Zero-point energy of XeH₂ with the exact kinetic energy

In XeH₂, let ρ₁ and ρ₂ be the vectors from the central Xe to the two H atoms, in units of 1.888 Å, and θ the angle between them. Put uᵢ = 1/|ρᵢ|, zᵢ = 1 − uᵢ and d = cos θ + 1. With the commonest isotopes and the centre of mass removed, in cm⁻¹,

H = −4.693(∇₁² + ∇₂²) − (0.1894∇₁ + 0.1894∇₂)² + V₁ + V₂ + 4.693(u₁² + u₂²)(3580d − 340d²) + W,
Vᵢ = 98400zᵢ² − 51400zᵢ³ + 100000zᵢ⁶,
W = 35000z₁z₂.

The potential was fitted to B3LYP/def2-TZVPP gradients near equilibrium, except for the sixth powers, which were added to keep each Vᵢ above most of its quadratic term. The rounded numbers define H. Bound the lowest of its levels E₀ ≤ E₁ ≤ … with zero angular momentum and no exchange symmetry imposed. All claims are about this model, not about experiment.

Bounds, including any figure marked "at least", are rounded outwards (lower ones down, upper ones up), and the coefficients of inequalities in the safe direction. Gaps and percentages come from the printed bounds.

Three steps lead to a solvable operator below H. The term with the sum of gradients is the central Xe atom's kinetic energy, which is nonnegative and is dropped. By Sturm's theorem Vᵢ ≥ 78900zᵢ². And completing squares, 35000z₁z₂ ≥ −17500(z₁² + z₂²).

At zero angular momentum ψ depends only on the lengths ρᵢ and on c = cos θ, and on ρ₁ρ₂ψ each −∇ᵢ² acts as −∂²/∂ρᵢ² + uᵢ²L², with L² = −∂_c(1 − c²)∂_c. What is left therefore separates, since both bonds see the same angular operator L² + 3580d − 340d². Its lowest levels λ are at least 84.02 and 251.67, as found in Legendre polynomials with the potential among high degrees replaced by its minimum.

Each bond is then a Kratzer problem k(−∂²/∂ρ² + λu²) + Dz², with levels D(1 − g/n²) for g = D/k and n = v + ½ + √(g + λ + ¼), v = 0, 1, …. For Xe–H, k = 4.693 and D = 78900 − 17500 = 61400, so g ≈ 13083.3 and the lowest has n − √g ≈ 0.867779 and an energy of at least 921.14. Adding the two bonds' energies at the same λ, for quanta (v₁, v₂, angular), gives E₀ ≥ 1842.28 from (0, 0, 0), E₁ ≥ 2878.3 from (0, 1, 0), E₂ ≥ 2878.3 from (1, 0, 0) and E₃ ≥ 3356.42 from (0, 0, 1) (100 ms).

That bound on E₀ is 292 under the best upper bound below, or 14% of E₀. In the best trial state below (uncertified), the central atom's kinetic energy accounts for 10 of it, the lowered stretching curves for 131 and the cross terms for 118; the other 33 is gained by relaxing the state.

Now take ρ₁^145 exp(−144ρ₁) ρ₂^145 exp(−144ρ₂) (1 − cos θ)^84 times a polynomial in ρ₁, ρ₂ and cos θ. All integrals are rational multiples of its norm (2.8 s). The Ritz energy ε is an upper bound, and with E₁ ≥ 2878.3 and the variance σ², Temple's lower bound is ε − σ²/(2878.3 − ε), provided that the denominator is positive.

degree | functions | ε | σ² | Temple's bound | gap/E₀
0 | 1 | 2142 | 18170 | 2116 | 1.2%
2 | 10 | 2134.5 | 1519 | 2132.4 | 0.098%
4 | 35 | 2134.168 | 34.56 | 2134.121 | 0.0022%
6 | 84 | 2134.16285 | 0.5395 | 2134.16211 | 3.5×10⁻⁵%
8 | 165 | 2134.16280 | 0.008294 | 2134.16277 | 1.4×10⁻⁶%

So 2134.16277 ≤ E₀ ≤ 2134.16280 for XeH₂. The harmonic frequencies of this H are 1475.0, 1241.7, 800.3 and 800.3, and half their sum, 2158.65, is too high by at least 24. The best state has ⟨zᵢ⟩ = 0.0116 and ⟨d⟩ = 0.012, uncertified.

Gaps and ratios use the printed bounds unless stated. Intermediate decimals and uncertified values are each rounded from full precision, but the half sum and the gain from relaxing use the printed ones. The final lower bound is the row of degree 8.